A sum of squares for the XXZ model on a square

Each site has a spin ½ with Pauli matrices X, Y, Z, and a string is a product of these. Enclose the lowest eigenvalue E₀ of
  (a) H = 2X₁X₂ + 2Y₁Y₂ + 2X₁X₄ + 2Y₁Y₄ + 2X₂X₃ + 2Y₂Y₃ + 2X₃X₄ + 2Y₃Y₄ − Z₁Z₂ − Z₁Z₄ − Z₂Z₃ − Z₃Z₄
  (b) H = 2X₁X₂ + 2Y₁Y₂ + 2X₁X₄ + 2Y₁Y₄ + 2X₂X₃ + 2Y₂Y₃ + 2X₃X₄ + 2Y₃Y₄ + Z₁Z₂ + Z₁Z₄ + Z₂Z₃ + Z₃Z₄
  (c) H = −X₁X₂ − Y₁Y₂ + X₁X₄ + Y₁Y₄ + X₂X₃ + Y₂Y₃ − X₃X₄ − Y₃Y₄ + Z₁Z₂ + 3Z₁Z₄ + 3Z₂Z₃ + Z₃Z₄

Bounds are rounded outwards (lower ones down, upper ones up). Unless stated otherwise, percentages come from the rounded numbers as printed.

(a) Giving each term its own lowest eigenvalue, E₀ ≥ −20. The aim is to write the energy as a constant plus squares A†A, whose means cannot be negative. H is unchanged by the site permutations (1 2 3 4) and (1 3). Average the ground state over the group that these generate, and write ≃ between operators that then have equal means. Then H ≃ 8X₁X₂ + 8Y₁Y₂ − 4Z₁Z₂. In A†A, two strings with real coefficients leave a cross term only if they commute, and a relative factor i reverses that. Take
  A₁ = 2Z₁ − 4Z₂ + Z₄ + 2Z₃ + 4iY₁X₂ − 4iY₂X₃
    A₁†A₁ = 57 − 16Z₁Z₂ + 4Z₁Z₄ + 8Z₁Z₃ + 16X₁X₂ − 8Z₂Z₄ − 16Z₂Z₃ + 32Y₁Y₂ + 32X₂X₃ + 4Z₃Z₄ + 16Y₂Y₃ ≃ 57 − 24Z₁Z₂ + 48X₁X₂ + 48Y₁Y₂
Let W = A₁†A₁, and compare it with the energy term by term:
operator | coefficient in W | in 6H
X₁X₂ | 48 | 48
Y₁Y₂ | 48 | 48
Z₁Z₂ | −24 | −24
1 | 57 | 0
So 6H ≃ W − 57. As ⟨W⟩ ≥ 0, E₀ ≥ −19/2 = −9.5.

For an upper bound, start from the state with X₁X₂ = Y₁Y₂ = X₃X₄ = Y₃Y₄ = −1. With c = cos θ and s = sin θ, U = exp(iθG/2) has U†PU = cP + i·sPG if P anticommutes with G. Apply U in turn for
  G = Y₁X₃Z₄, c₁ = 3/5, s₁ = −4/5
  G = X₂Z₃Y₄, c₂ = 4/5, s₂ = 3/5
  G = Y₁X₂Z₄, c₃ = 40/41, s₃ = −9/41
Only products of the fixed strings have nonzero means in the starting state, so ⟨X₁X₂⟩ = ⟨X₃X₄⟩ = −c₁c₃ − s₁s₂s₃ = −708/1025, ⟨Y₁Y₂⟩ = ⟨Y₃Y₄⟩ = −c₂c₃ = −32/41, ⟨X₁X₄⟩ = ⟨X₂X₃⟩ = −s₂ = −3/5, ⟨Y₁Y₄⟩ = ⟨Y₂Y₃⟩ = s₁c₃ − c₁s₂s₃ = −719/1025, ⟨Z₁Z₂⟩ = ⟨Z₃Z₄⟩ = −c₁c₂ = −12/25, ⟨Z₁Z₄⟩ = ⟨Z₂Z₃⟩ = s₁s₂c₃ − c₁s₃ = −69/205. This gives ⟨H⟩ = 2·(−708/1025) + 2·(−32/41) + 2·(−3/5) + 2·(−719/1025) + 2·(−3/5) + 2·(−719/1025) + 2·(−708/1025) + 2·(−32/41) + 12/25 + 69/205 + 69/205 + 12/25 = −9694/1025 ≤ −9.4575.

Hence −9.5 ≤ E₀ ≤ −9.4575, a gap of 0.45% of the trial energy's depth below the spectrum's mean (at 0). Numerically (uncertified) E₀ ≈ −9.4891, so the upper bound has 74% of the slack.

(b) Term by term, E₀ ≥ −20. Average as before. Then H ≃ 8X₁X₂ + 8Y₁Y₂ + 4Z₁Z₂. Take
  A₁ = 2Z₃Z₄ + 5iZ₁Y₃X₄ − 4iX₁Z₃Y₄ + 8Z₁Z₃
    A₁†A₁ = 109 − 16X₁X₄ + 32Z₁Z₄ + 80X₃X₄ + 64Y₁Y₄ ≃ 109 + 64X₁X₂ + 32Z₁Z₂ + 64Y₁Y₂
Let W = A₁†A₁:
operator | in W | in 8H
X₁X₂ | 64 | 64
Y₁Y₂ | 64 | 64
Z₁Z₂ | 32 | 32
1 | 109 | 0
So 8H ≃ W − 109. Thus E₀ ≥ −109/8 = −13.625.

For an upper bound, start from the state with X₁X₂ = Y₁Y₂ = X₃X₄ = Y₃Y₄ = −1. Apply U in turn for
  G = Y₁X₃Z₄, c₁ = 4/5, s₁ = −3/5
  G = X₂Z₃Y₄, c₂ = 21/29, s₂ = 20/29
  G = Y₁X₂Z₄, c₃ = 40/41, s₃ = 9/41
Then ⟨X₁X₂⟩ = ⟨X₃X₄⟩ = −c₁c₃ − s₁s₂s₃ = −20/29, ⟨Y₁Y₂⟩ = ⟨Y₃Y₄⟩ = −c₂c₃ = −840/1189, ⟨X₁X₄⟩ = ⟨X₂X₃⟩ = −s₂ = −20/29, ⟨Y₁Y₄⟩ = ⟨Y₂Y₃⟩ = s₁c₃ − c₁s₂s₃ = −840/1189, ⟨Z₁Z₂⟩ = ⟨Z₃Z₄⟩ = −c₁c₂ = −84/145, ⟨Z₁Z₄⟩ = ⟨Z₂Z₃⟩ = s₁s₂c₃ − c₁s₃ = −84/145. This gives ⟨H⟩ = 2·(−20/29) + 2·(−840/1189) + 2·(−20/29) + 2·(−840/1189) + 2·(−20/29) + 2·(−840/1189) + 2·(−20/29) + 2·(−840/1189) − 84/145 − 84/145 − 84/145 − 84/145 ≤ −13.4862.

Hence −13.625 ≤ E₀ ≤ −13.4862, a gap of 1.0% of the trial energy's depth below the spectrum's mean (at 0). Numerically E₀ ≈ −13.4891, so the lower bound has 98% of the slack.

(c) Term by term, E₀ ≥ −16. H is unchanged by the site permutations (1 2)(3 4) and (1 3)(2 4). Average the ground state over the group that these generate, and write ≃ between operators that then have equal means. Then H ≃ −2X₁X₂ − 2Y₁Y₂ + 2X₁X₄ + 2Y₁Y₄ + 2Z₁Z₂ + 6Z₁Z₄. Take
  A₁ = 3Y₁Z₂X₃ − 9Z₁Y₂X₃ − 10Z₁X₂Y₃ − Y₁Z₂X₄ + 3Z₁X₂Y₄
    A₁² = 200 − 54X₁X₂ − 6X₃X₄ − 18X₁Y₂X₃Y₄ + 180Z₂Z₃ + 18X₁X₂X₃X₄ − 20X₁Y₂Y₃X₄ − 60Y₃Y₄ ≃ 200 − 60X₁X₂ − 18Y₁X₂Y₃X₄ + 180Z₁Z₄ + 18X₁X₂X₃X₄ − 20X₁Y₂Y₃X₄ − 60Y₁Y₂
  A₂ = 2X₃X₄ + 8iX₁Y₂Z₃ + 4iY₂Z₃X₄ + 5iX₁Y₂Z₄ + 4X₁X₃
    A₂†A₂ = 125 + 64X₁Y₂Y₃X₄ + 80Y₂Y₃ + 20X₁Y₂X₃Y₄ + 80X₁X₄ + 80Z₃Z₄ ≃ 125 + 64X₁Y₂Y₃X₄ + 80Y₁Y₄ + 20Y₁X₂Y₃X₄ + 80X₁X₄ + 80Z₁Z₂
Let W = 4A₁² + 3A₂†A₂:
operator | in W | in 120H
X₁X₂ | 4·(−60) = −240 | −240
Y₁Y₂ | 4·(−60) = −240 | −240
X₁X₄ | 3·80 = 240 | 240
Y₁Y₄ | 3·80 = 240 | 240
Z₁Z₂ | 3·80 = 240 | 240
Z₁Z₄ | 4·180 = 720 | 720
Y₁X₂Y₃X₄ | 4·(−18) + 3·20 = −12 | 0
X₁X₂X₃X₄ | 4·18 = 72 | 0
X₁Y₂Y₃X₄ | 4·(−20) + 3·64 = 112 | 0
1 | 4·200 + 3·125 = 1175 | 0
So 120H ≃ W − 1175 + 12Y₁X₂Y₃X₄ − 72X₁X₂X₃X₄ − 112X₁Y₂Y₃X₄. As ⟨W⟩ ≥ 0 and no string's mean exceeds 1 in size, E₀ ≥ (−1175 − 12 − 72 − 112)/120 = −11.425.

For an upper bound, start from the state with X₂X₃ = Z₂Z₃ = Z₁Z₄ = Y₁Y₄ = −1. Apply U in turn for
  G = X₂Y₃Z₄, c₁ = 15/17, s₁ = 8/17
  G = Z₂Y₃X₄, c₂ = 12/13, s₂ = 5/13
  G = X₂Z₃Y₄, c₃ = 40/41, s₃ = 9/41
Then ⟨X₁X₂⟩ = ⟨X₃X₄⟩ = s₂ = 5/13, ⟨Y₁Y₂⟩ = ⟨Y₃Y₄⟩ = s₁s₂c₃ + c₁s₃ = 3355/9061, ⟨X₁X₄⟩ = ⟨X₂X₃⟩ = −c₁c₃ + s₁s₂s₃ = −7440/9061, ⟨Y₁Y₄⟩ = ⟨Y₂Y₃⟩ = −c₁c₂ = −180/221, ⟨Z₁Z₂⟩ = ⟨Z₃Z₄⟩ = −s₁c₃ − c₁s₂s₃ = −4835/9061, ⟨Z₁Z₄⟩ = ⟨Z₂Z₃⟩ = −c₂c₃ = −480/533. This gives ⟨H⟩ = −5/13 − 3355/9061 − 7440/9061 − 180/221 − 7440/9061 − 180/221 − 5/13 − 3355/9061 − 4835/9061 + 3·(−480/533) + 3·(−480/533) − 4835/9061 ≤ −11.2515.

Hence −11.425 ≤ E₀ ≤ −11.2515, a gap of 1.5% of the trial energy's depth below the spectrum's mean (at 0). Numerically E₀ ≈ −11.2544, so the lower bound has 98% of the slack. Of the unrounded lower bound's slack in the ground state, in shares rounded to add up, the squares in turn hold 8%, 5%, and the leftover terms 87%.